Order of two Bloch levels at Γ in a tetragonal lattice with space group P4₃

A particle in the infinite continuum has H = −∇² + V, with

V = 0.4 C₁ − 0.4 C₂ − 0.3 C₃
C₁ = cos x + cos y
C₂ = sin x cos z − sin y sin z
C₃ = sin(x + y) cos z + sin(x − y) sin z

The coordinates are the phases bᵢ·r of the cell's reciprocal basis, so ∇² = ∂x² + ∂y² + 0.75∂z², with energies in units of ħ²b₁²/2m. Reciprocal vectors G = (h, j, l) have integer entries, and |G|² = h² + j² + 0.75l².

At Bloch vector k = (0, 0, 0), sector A is odd under (x, y, z) → (−y, x, z + 3π/2). Sector B is even under (−y, x, z + 3π/2). Bound their lowest levels, E_A and E_B, and Δ = E_B − E_A.

Bounds are rounded outwards (lower ones down, upper ones up), and each term in a sum's upper bound is rounded up. Percentages and bounds on Δ come from the printed numbers.

Term by term V ≥ −(0.4×2 + 0.4×2 + 0.3×2) = −2.2, and subdividing the cell proves V ≥ v = −0.925.

Sector A has symmetrized waves of kinetic energy 1, 1.75, 1.75, …, of which nine are needed.

function | kinetic energy t | mean square
f₁ = cos x − cos y | 1 | 1
f₂ = sin x sin z − sin y cos z | 1.75 | 1/2
f₃ = sin x cos z + sin y sin z | 1.75 | 1/2
f₄ = sin(x + y) sin z + sin(x − y) cos z | 2.75 | 1/2
f₅ = sin(x + y) cos z − sin(x − y) sin z | 2.75 | 1/2
f₆ = cos 2x − cos 2y | 4 | 1
f₇ = sin 2x cos z + sin 2y sin z | 4.75 | 1/2
f₈ = sin(2x + y) cos z − sin(x − 2y) sin z | 5.75 | 1/2
f₉ = sin(2x − y) sin z − sin(x + 2y) cos z | 5.75 | 1/2

C₁f₁ = (1/2) f₆
C₂f₁ = −(1/2) f₄ − (1/2) f₅ + (1/2) f₇
C₃f₁ = −(1/2) f₂ − (1/2) f₃ + (1/2) f₈ + (1/2) f₉
Vf₁ = 0.15 f₂ + 0.15 f₃ + 0.2 f₄ + 0.2 f₅ + 0.2 f₆ − 0.2 f₇ − 0.15 f₈ − 0.15 f₉

So f₁ has energy θ = 1, and squared couplings (after normalization) w₂ = 0.15²/2 = 0.01125, w₃ = 0.15²/2 = 0.01125, w₄ = 0.2²/2 = 0.02, w₅ = 0.2²/2 = 0.02, w₆ = 0.2² = 0.04, w₇ = 0.2²/2 = 0.02, w₈ = 0.15²/2 = 0.01125 and w₉ = 0.15²/2 = 0.01125. W = V − v is nonnegative with mean 0.925 in f₁, so Cauchy–Schwarz gives W ≥ |Wf₁⟩⟨Wf₁|/⟨f₁, Wf₁⟩ (Aronszajn). This rank-one term lifts the lowest level of −∇² + v from 0.075 to at least E, for any E between that and the next level, 0.825, at which Σ w/(t + v − E) ≤ 0.925²/(E − 0.075) − 0.925. At E = 0.74 the left side is 0.0225/0.085 + 0.04/1.085 + 0.04/2.335 + 0.02/3.085 + 0.0225/4.085 ≤ 0.265 + 0.037 + 0.018 + 0.007 + 0.006 = 0.333 and the right is at least 0.361, so E_A ≥ 0.74. V averages 0 in f₂, so f₁ + u f₂ has energy (1 + 0.15 u + 0.875 u²)/(1 + 0.5 u²), and u = −0.2 gives E_A ≤ 0.99.

Sector B starts at t = 0, 1, 1.75, …, of which four are needed.

function | t | mean square
g₁ = 1 | 0 | 1
g₂ = cos x + cos y | 1 | 1
g₃ = sin x cos z − sin y sin z | 1.75 | 1/2
g₄ = sin(x + y) cos z + sin(x − y) sin z | 2.75 | 1/2

C₁g₁ = g₂
C₂g₁ = g₃
C₃g₁ = g₄
Vg₁ = 0.4 g₂ − 0.4 g₃ − 0.3 g₄

Here θ = 0, and w₂ = 0.4² = 0.16, w₃ = 0.4²/2 = 0.08 and w₄ = 0.3²/2 = 0.045. Now W has mean 0.925, and E = −0.33 lies between −0.925 and 0.075. The sum is 0.16/0.405 + 0.08/1.155 + 0.045/2.155 ≤ 0.396 + 0.070 + 0.021 = 0.487, against 0.925²/0.595 − 0.925 ≥ 0.513, so E_B ≥ −0.33. V averages 0 in g₂, so g₁ + u g₂ has energy (0.8 u + u²)/(1 + u²), and u = −0.35 gives E_B ≤ −0.14.

So far −1.32 ≤ Δ ≤ −0.88, which already puts B lower. Now let P project on a sector's n functions of least kinetic energy, listed above or not. Ritz's upper bound ignores the rest. Schur's lower bound keeps the couplings to them, but lowers V to −0.925 among them. Aronszajn's lowers W = V + 0.925 ≥ 0 to WP(PWP)⁻¹PW, and also bounds the second level, which Temple's inequality needs.

sector | n | Ritz (upper) | Schur | Aronszajn | Temple | (upper − best lower)/splitting | time
A | 1 | 1.00 | 0.72 | 0.74 | no bound | 23% | 4 ms
A | 3 | 0.972 | 0.886 | 0.906 | −0.330 | 5.9% | 4 ms
A | 8 | 0.953 | 0.923 | 0.924 | 0.806 | 2.6% | 4 ms
A | 21 | 0.93149 | 0.93118 | 0.93119 | 0.92808 | 0.027% | 6 ms
A | 47 | 0.9312386 | 0.9312288 | 0.9312289 | 0.9310532 | 0.00087% | 9 ms
B | 1 | 0.00 | −0.42 | −0.33 | −0.72 | 30% | 4 ms
B | 4 | −0.169 | −0.198 | −0.194 | −0.221 | 2.2% | 4 ms
B | 10 | −0.1854 | −0.1877 | −0.1876 | −0.1943 | 0.20% | 5 ms
B | 22 | −0.187154 | −0.187216 | −0.187215 | −0.187582 | 0.0055% | 5 ms
B | 50 | −0.18720823 | −0.18720925 | −0.18720924 | −0.18721952 | 9.0×10⁻⁵% | 10 ms

Hence −1.11844784 ≤ Δ ≤ −1.11843713, and B is lower. Among all the levels at this k (uncertified), E_A is band 7 and E_B is band 1.

First-order perturbation theory gives Δ = −1. Second order gives 1 − 0.0225/0.75 − 0.04/1.75 − 0.04/3 − 0.02/3.75 − 0.0225/4.75 ≈ 0.9237 for A, which is provably too low, by about 0.67% of |Δ|. For B it gives 0 − 0.16/1 − 0.08/1.75 − 0.045/2.75 ≈ −0.2221, which is provably too low, by about 3.1% of |Δ|.

Against E_A ≈ 0.93123, at n = 8 the Ritz value, 0.95244, is 0.02121 too high and the Schur bound, 0.92343, is 0.00780 too low. The omitted part of the state has mean kinetic energy 4.5 and mean potential 0.01 (uncertified), where the bound assumes −0.925. Giving every omitted function the least of their kinetic energies, 4, makes the Schur bound 0.91542, which multiplies its error by 2.0. Using the floor −2.2 instead makes the Schur bound 0.89414, which multiplies its error by 4.8.